Spin-3/2 Ising model on the Kekulé-distorted honeycomb lattice, with J₁, J₂, h and D

The infinite Kekulé-distorted honeycomb lattice has sites (0,−2), (2,−2), (−2,0), (2,0), (−2,2), (0,2), repeated with periods (7,0) and (0,7), with metric R² = x² + xy + y². Each site has a doubled spin S = ±1 or ±3, and H = Σ J SᵢSⱼ + Σ D Sᵢ² − Σ h Sᵢ, counting each pair once, with couplings labelled by symmetry class.

class | R² | example | pairs per site
1 | 4 | (2,0) to (0,2) | 1
2 | 9 | (2,0) to (5,0) | 1/2

Bound the ground-state energy per site, E₀, for (J₁, J₂, h, D) = (8, −8, 3, 4), (10, −3, 59, −1) and (6, −5, 24, 4).

With spatial averages M = ⟨S⟩, Q = ⟨S²⟩ and C = ⟨SᵢSⱼ⟩, the energy per site is E = J₁C₁ + (1/2)J₂C₂ − hM + DQ. An inequality that holds in every state of a small cluster can be averaged over all the cluster's symmetry images. That makes it a linear constraint on these moments in any configuration, periodic or not. Below, a, b, c, … are the values on a cluster's sites, in order, and brackets give the classes of their pairs. Each step adds a constraint that the last optimum violates, and minimizes E again. The steps were picked from a wider search, with the final certificate known.

For (8, −8, 3, 4), E = −3M + 4Q + 8C₁ − 4C₂. Term by term, E ≥ −113 at the moments (M, Q, C₁, C₂) = (3, 1, −9, 9).
On the site a (2,0), ⟨(a−2)²⟩ = 4 − 4M + Q ≥ 1, as the sum is odd, so L₁ = 3 − 4M + Q ≥ 0. It was −8 at the last optimum; now linear programming gives E ≥ −107 at (1, 1, −9, 9).
On (2,0), (5,0) [in class 2], (a−b+1)² ≥ 1 gives L₂ = Q − C₂ ≥ 0. It was −8; now E ≥ −81 at (3, 9, −9, 9).
On (2,0), (0,2) [in class 1], (a+b−1)² ≥ 1 gives L₃ = −2M + Q + C₁ ≥ 0. It was −6; now E ≥ −72 at (0, 9, −9, 9).
On the 5-site cluster a (2,0), b (5,0), c (0,2), d (5,2), e (0,5), add these lines, whose means follow the arrows:
  2ac + bd → 3C₁
  −ab − 2ce → −3C₂
  de − ae → 0, in a further class 5, with R² = 19
Over 4⁵ states the least sum is −36, so L₄ = 12 + C₁ − C₂ ≥ 0. It was −6; now E ≥ −63 at (−3, 3, −9, 3).
On the sites of L₃, (a+b+1)² ≥ 1 gives L₅ = 2M + Q + C₁ ≥ 0. It was −12; now E ≥ −48 at (0, 6, −6, 6).
The certificate is E + 48 = (11/4)L₃ + 4L₄ + (5/4)L₅, in which no term is negative. From above, a search of periodic cells suggests S = −3 where 2x + y ≡ 2, 5, 10, 11 mod 14; otherwise S = +3 (12-site cell). Per cell SᵢSⱼ sums to −108 over 12 and 18 over 6 pairs, and the moments are (0, 9, −9, 3), so E₀ = −48.
Relative to the ordering energy (a uniformly random configuration’s energy minus this one’s), 20 + 48 = 68, the gap went 96%, 87%, 49%, 35%, 22%, 0, and dropping one constraint reopens it to 32% (L₃), 35% (L₄) or 22% (L₅). The simpler choice of S = −3 where y ≡ 0 mod 7; otherwise S = +3 (6-site cell) has moments (1, 9, −3, 9), so the certificate's nonzero terms are L₃ = 4 and L₅ = 8, and it lies (11/4)·4 + (5/4)·8 = 21 above the lower bound.

For (10, −3, 59, −1), E = −59M − Q + 10C₁ − (3/2)C₂. With L₁ to L₅, E ≥ −459/2 at (3, 9, −3, 9).
On the sites of L₃, (a+b−3)² ≥ 1 gives L₆ = 4 − 6M + Q + C₁ ≥ 0. It was −8; now E ≥ −905/6 at (5/3, 9, −3, 9).
On the sites of L₃, −3a − 3b + ab ≥ −9 in all 4² states, so L₇ = 9 − 6M + C₁ ≥ 0. It was −4; now E ≥ −223/2 at (1, 9, −3, 9).
The certificate is E + 223/2 = (1/6)L₄ + (59/6)L₇ + (9 − Q) + (4/3)(9 − C₂). Take S = −3 where y ≡ 0 mod 7; otherwise S = +3 (6-site cell). Per cell SᵢSⱼ sums to −18 over 6 and 27 over 3 pairs, which matches the optimum, so E₀ = −223/2.
Relative to the ordering energy, −5 + 223/2 = 213/2, the gap went 111%, 37%, 0, and dropping one constraint reopens it to 0.94% (L₄) or 37% (L₇). For general couplings the multipliers are (6J₁ − h)/6 on L₄, h/6 on L₇, −D on (9 − Q) and (h − 6J₁ − 3J₂)/6 on (9 − C₂). Varying h alone, the proof holds for 51 ≤ h ≤ 60. Below 51 the structure is beaten by S = −3 where 2x + y ≡ 2, 5, 10, 11 mod 14; otherwise S = +3 (12-site cell), with moments (0, 9, −9, 3). Above 60 it is beaten by S = +3 everywhere, with moments (3, 9, 9, 9).

For (6, −5, 24, 4), E = −24M + 4Q + 6C₁ − (5/2)C₂. With L₁ to L₇, E ≥ −369/10 at (3/5, 33/5, −27/5, 33/5).
On a (2,0), b (5,0), c (0,2), d (5,2), e (0,5), f (2,5), add:
  −18(a + b + c + d + e + f) → −108M
  5(a² + b² + c² + d² + e² + f²) → 30Q
  10(ac + bd + ef) → 30C₁
  −4(ab + ce + df) → −12C₂
Over 4⁶ states the least sum is −76, so L₈ = 38 − 54M + 15Q + 15C₁ − 6C₂ ≥ 0. It was −16; now E ≥ −199/6 at (7/9, 23/3, −13/3, 23/3).
On a cluster of 5 sites, optimized weights (not listed), checked on all 4⁵ states, give L₉ = 1 − 4M + 7Q + 2C₁ − 6C₂ ≥ 0. It was −28/9; now E ≥ −197/6 at (2/3, 23/3, −5, 7).
The certificate is E + 197/6 = (39/70)L₄ + (277/140)L₇ + (13/60)L₈ + (3/28)L₉. Take S = +1 where 2x + y ≡ 3, 4 mod 14; S = −3 for 9, 12; otherwise S = +3 (12-site cell). Per cell SᵢSⱼ sums to −60 over 12 and 42 over 6 pairs, which matches the optimum, so E₀ = −197/6.
Relative to the ordering energy, 20 + 197/6 = 317/6, the gap went 7.7%, 0.63%, 0, and dropping one constraint reopens it to 3.5% (L₄), 12% (L₇), 4.1% (L₈) or 0.63% (L₉). The simpler choice of S = −3 where y ≡ 0 mod 7; otherwise S = +3 (6-site cell) has moments (1, 9, −3, 9), so the certificate's nonzero term is L₈ = 20, and it lies (13/60)·20 = 13/3 above the lower bound.

The searches whose results were kept took 0.2 s.